Is there a bond in the 7iσ state of OHe⁹⁺?

An electron in ℝ³ has H = −½Δ − 8/r_A − 2/r_B in atomic units, with A and B fixed R apart. In ξ = (r_A+r_B)/R and η = (r_B−r_A)/R, the level that becomes 7i in the united atom, 7iσ, has axial angular momentum m = 0, no node in ξ and 6 nodes in η. With its energy E(R), does W = E + 16/R have a well, or dip under its limit at infinite R?

Bounds are rounded outwards (lower ones down, upper ones up), with distances after "good to" rounded up. The percentage and the limit on t come from the printed numbers, and are rounded down.

The levels 1sσ, 2pσ, … differ only in η nodes and never cross. At large R the first 6 go to A's n = 1 to 5 and B's n = 1, so 7iσ ends at −8/9 on A, with n = 6 and parabolic numbers n₁ = 0, n₂ = 5. There W ≈ −8/9 + 14/R − 45/(4R²) − 1035/(16R³) (uncertified), which repels at long range through the charges 2 and 7 of the fragments.

With E = −2p²/R², 2r_Ar_B(H−E) is the sum of X = −∂(ξ²−1)∂ + p²(ξ²−1) − 10Rξ on ξ > 1 and Y = −∂(1−η²)∂ + p²(1−η²) − 6Rη on |η| < 1. X's lowest eigenvalue α and Y's seventh β grow with p and cancel at the level, so 7iσ lies above a trial energy exactly when α + β > 0 there. On Laguerre and Legendre series, X and Y are diagonal plus a sum of squares. Dropping the squares beyond a cut gives exact floors under α and β, and zeroing the coefficients beyond it gives ceilings. At R = 15, cuts at N Laguerre and L Legendre terms give:
N | L | W ≥ | W ≤ | above −8/9?
2 | 8 | −6.811 | 0.143 | undecided
2 | 10 | −2.455 | −0.009 | undecided
2 | 12 | −1.453 | −0.037 | undecided
2 | 14 | −0.481 | −0.044 | yes
2 | 16 | −0.093 | −0.052 | yes
3 | 18 | −0.060 | −0.056 | yes

By the virial theorem the product RE falls as R grows, with slope −⟨−½Δ⟩. So a floor under E at R keeps W ≥ −8/9 inwards as far as (RE + 16)/(−8/9). From R = 60:
E(60) ≥ −0.926, so RW ≥ 60×(−0.926) + 16 = −39.56, good to 45.
E(45) ≥ −0.94, so RW ≥ 45×(−0.94) + 16 = −26.3, good to 30.
E(30) ≥ −0.972, so RW ≥ 30×(−0.972) + 16 = −13.16, good to 15.
E(15) ≥ −1.13, so RW ≥ 15×(−1.13) + 16 = −0.95, good to 2.
E(2) ≥ −1.04, so RW ≥ 2×(−1.04) + 16 = 13.92, which isn't negative.
These 5 steps (40 ms) prove W ≥ −8/9 for all R ≤ 60. They exclude neither a well above −8/9 nor one beyond 60. The 14/R alone would allow steps of 14/(8/9) ≈ 15.8; the first is 15, and the shortest but the last 13.

At R = 15, E ≤ −1.1239 lies at least 0.235 under −8/9, which is at least 22% of the repulsion 16/15. Multiplying both charges by t and dividing R by t multiplies E by t² and the repulsion by t³, so 7iσ would dip under its limit for t < 0.22.